Two proposed lower bounds for masses 1, 1 and ∞ and charges −1, −3/4 and 8

In the 3D continuum (ħ = 1), three particles with masses 1, 1 and ∞ and charges −1, −3/4 and 8 have
H = p₁²/2 + p₂²/2 + 3/(4r₁₂) − 8/r₁₃ − 6/r₂₃.
E is the bottom of the spectrum, with particle 3 fixed, with no exchange symmetry imposed.
Test these claims.
(a) The state exp(−8r₁₃ − 6r₂₃) minimizes the rest of H, and any change to it costs energy, so adding its repulsion gives E ≥ −50 + (3/4)·4.268.
(b) In exp(−8r₁₃ − 6r₂₃), H has a mean of −46.7988 and a variance of 7.314. Free particles have energy 0, so by Temple's inequality E ≥ −46.7988 − 7.314/46.7988.

Final and intermediate bounds are rounded outwards (lower ones down, upper ones up) unless marked otherwise, with their coefficients rounded in the safe direction, a claim's repulsion down and a claim's variance up. The gap comes from the printed bounds.

1. A trial state. Any state's mean energy bounds E from above. Put r₁₂ = x + y, r₁₃ = x + z, r₂₃ = y + z, with volume r₁₂r₁₃r₂₃ dx dy dz. For the weight exp(−αx − βy − γz), let Π = αβγ. In units of 1/Π³, the overlap (the integral of 1) is 2(α + β + γ)(αβ + αγ + βγ) − 4Π, and the integral of 1/r₁₂ is 2α²β² + (α + β + γ)Π. By parts, ψ = e^(−F) has ⟨p²⟩ = ⟨∇²F⟩/2. Take ψ = exp(−11r₁₃/2 − 4r₂₃).
ψ² has (α, β, γ) = (11, 8, 19), Π = 1672 and overlap 2·38·449 − 4·1672 = 27436. 1/r₁₂ gives 2·88² + 63536 = 79024, 1/r₁₃ gives 2·209² + 63536 = 150898 and 1/r₂₃ gives 2·152² + 63536 = 109744.
Then p₁² gives (11/2)·150898 = 829939 and p₂² gives 4·109744 = 438976. The kinetic energy is (1/2)·829939 + (1/2)·438976 = 1268915/2 and the net attraction is −(3/4)·79024 + 8·150898 + 6·109744 = 1806380.
Multiplying the exponents by λ gives ⟨H⟩ ≤ 23.125λ² − 65.8397λ. At λ ≈ 1.424, E ≤ −65.8397²/(4·23.125) ≤ −46.863.

2. A bound that holds. Without 3/(4r₁₂) the ground state is exp(−8r₁₃ − 6r₂₃), at −32 − 18 = −50, and the next level is 27/2 higher. The bare ground state has ⟨r₁₂⟩ = 3/16 + 3/12 − (3·8² + 7·8·6 + 3·6²)/(2·14³) ≤ 0.3217, so by Cauchy–Schwarz 3/(4r₁₂) is at least (3/4)/0.3217 times its projector. That lifts this one state and leaves the next level where it is.
E ≥ −50 + min((3/4)/0.3217, 27/2) ≥ −47.669.

3. The claims.
(a) comes to −46.799, and is false: the trial state lies at least 0.064 below it. A small change costs only at second order, and lowers the repulsion at first order. First-order perturbation theory is an upper bound.
(b) comes to about −46.955, which the bounds here don't decide. The argument fails. Temple needs the rest of the spectrum to lie above 0, but a continuum already starts at −32.

Result: −47.669 ≤ E ≤ −46.863. The gap is 1.7% of the trial state's total binding, 46.863.